Magnetization curves of an Ising model on the checkerboard lattice, with J₁, J₂ and J₄

The infinite checkerboard lattice consists of the integer points (x, y) with x + y odd, with metric R² = x² + y². Only symmetries that also keep the grid of points with x and y both even count. Each site has a spin σ = ±1, and H = Σ J σᵢσⱼ, counting each pair once, with couplings labelled by symmetry class.

class | R² | example | pairs per site
1 | 2 | (1,0) to (0,1) | 2
2 | 4 | (−1,0) to (1,0) | 1
4 | 10 | (3,0) to (0,1) | 4

Bound the least energy per site E₀ at each magnetization M from 0 to 1, for (J₁, J₂, J₄) = (3, 1, −1), (20, 3, 18), (5, 1, −1) and (−5, 1, 3).

With spatial averages M = ⟨σ⟩ and C = ⟨σᵢσⱼ⟩, the energy per site is E = 2J₁C₁ + J₂C₂ + 4J₄C₄. An inequality that holds in every state of a small cluster can be averaged over all the cluster's symmetry images. That makes it a linear constraint on these moments in any configuration, periodic or not. Below, a, b, c, … are the values on a cluster's sites, in order, and brackets give the classes of their pairs. Coexisting domains of two structures attain the chord between their points (M, E). Kanamori's method proves a chord to be E₀ by writing E minus the chord as a sum of nonnegative terms.

For (3, 1, −1), E = 6C₁ + C₂ − 4C₄. A search of periodic cells suggests these structures, with moments (M, C₁, C₂, C₄):
I: σ = −1 only where 3x + y ≡ 1, 3 mod 8 (8-site cell); (0, −1/2, 0, 1/2); E = −5
II: σ = −1 only where 3x + y ≡ 1 mod 8 (8-site cell); (1/2, 0, 0, 1/2); E = −2
III: σ = +1 everywhere; (1, 1, 1, 1); E = 3

On the square a (0,−1), b (−1,0), c (1,0), d (0,1) [ab, ac, bd, cd in class 1; ad, bc in 2], ⟨(a+b+c+d−1)²⟩ = 5 − 8M + 8C₁ + 4C₂ ≥ 1, as the sum is odd, so L₁ = 1 − 2M + 2C₁ + C₂ ≥ 0.
On the 4-site cluster a (0,−1), b (1,0), c (3,0), d (0,1) [ab, bd in 1; ad, bc in 2; ac, cd in 4], ⟨(a+b−c+d−1)²⟩ = 5 − 4M + 4C₁ − 4C₄ ≥ 1, so L₂ = 1 − M + C₁ − C₄ ≥ 0.
Chord I–II is exact, as E − (6M − 5) = L₁ + 4L₂ ≥ 0.
On (−1,0), (1,0) [in class 2], L₃ = ⟨(1−a)(1−b)⟩ = 1 − 2M + C₂ ≥ 0.
On (1,0), (0,1) [in class 1], L₄ = ⟨(1−a)(1−b)⟩ = 1 − 2M + C₁ ≥ 0.
Chord II–III is exact, as E − (10M − 7) = 4L₂ + L₃ + 2L₄ ≥ 0.

So in a field, with energy E − hM, M = 0 for 0 < h < 6, M = 1/2 for 6 < h < 10 and M = 1 for h > 10. A linear program at fixed M also bounds E₀, starting from the range that the one-site moment leaves each term alone (Fréchet's inequalities). The table gives its bound at the M of I and II as larger clusters are admitted, and the worst gap there, relative to the 5 by which I beats a random arrangement with the same M, which has E = 0.

M | 0 | 1/2 | gap
each term alone (Fréchet) | −11 | −4 | 120%
plus L on ≤ 4 sites | −5 | −2 | 0

For (20, 3, 18), E = 40C₁ + 3C₂ + 72C₄. The candidates are:
IV: σ = −1 only where x ≡ 0 mod 2 (2-site cell); (0, −1, 1, −1); E = −109
V: σ = −1 only at (0,1), with periods (2,2), (2,−2) (4-site √2×√2 cell); (1/2, 0, 0, 0); E = 0
III: M = 1, E = 115

On (3,0), (0,1) [in class 4], L₅ = ⟨(1−a)(1−b)⟩ = 1 − 2M + C₄ ≥ 0.
Chord IV–V is exact, as E − (218M − 109) = 3L₁ + 34L₄ + 72L₅ ≥ 0.
Chord V–III is exact, as E − (230M − 115) = 3L₃ + 40L₄ + 72L₅ ≥ 0.
So M = 0 for 0 < h < 218, M = 1/2 for 218 < h < 230 and M = 1 for h > 230. At M = 0 the linear program's bound, with Fréchet's inequalities always kept, drops from −109 to −115 without L₁. No other single L matters there.

For (5, 1, −1), E = 10C₁ + C₂ − 4C₄. The candidates are:
I: M = 0, E = −7
VI: σ = −1 only where y ≡ 0 mod 3 (6-site cell); (1/3, −1/3, 1/3, 1/3); E = −13/3
II: M = 1/2, E = −2
III: M = 1, E = 7

On (1,0), (3,0), (0,1) [ac in 1; ab in 2; bc in 4], (a−b+c)² ≥ 1 gives L₆ = 1 + C₁ − C₂ − C₄ ≥ 0.
Chord I–VI is exact, as E − (8M − 7) = 3L₁ + 2L₂ + 2L₆ ≥ 0.
Chord VI–II is exact, as E − (14M − 9) = L₁ + 4L₂ + 4L₄ ≥ 0.
Chord II–III is exact, as E − (18M − 11) = 4L₂ + L₃ + 6L₄ ≥ 0.
So M = 0 for 0 < h < 8, M = 1/3 for 8 < h < 14, M = 1/2 for 14 < h < 18 and M = 1 for h > 18. At M = 0 the linear program's bound drops from −7 to −11 without L₁, −23/3 without L₂ and −9 without L₆. No other single L matters there.

For (−5, 1, 3), E = −10C₁ + C₂ + 12C₄. The candidates are:
VII: σ = −1 only where x − y ≡ 1, 3 mod 8 (8-site cell); (0, 1/2, 0, −1/2); E = −11
VIII: σ = −1 only where x − y ≡ 0 mod 3 (6-site cell); (1/3, 1/3, −1/3, −1/3); E = −23/3
III: M = 1, E = 3

On (0,−1), (3,0), (0,1) [ac in 2; ab, bc in 4], (a+b+c)² ≥ 1 gives L₇ = 1 + C₂ + 2C₄ ≥ 0.
On the sites of L₂, ⟨(a−b+c+d−1)²⟩ = 5 − 4M − 4C₁ + 4C₄ ≥ 1, so L₈ = 1 − M − C₁ + C₄ ≥ 0.
Chord VII–VIII is exact, as E − (10M − 11) = L₇ + 10L₈ ≥ 0.
Chord VIII–III is exact, as E − (16M − 13) = L₃ + 2L₅ + 10L₈ ≥ 0.
So M = 0 for 0 < h < 10, M = 1/3 for 10 < h < 16 and M = 1 for h > 16. At M = 0 the linear program's bound drops from −11 to −13 without L₇ and −21 without L₈. No other single L matters there.

The searches whose results were kept took under 0.01 s, with candidate clusters and inequalities already listed.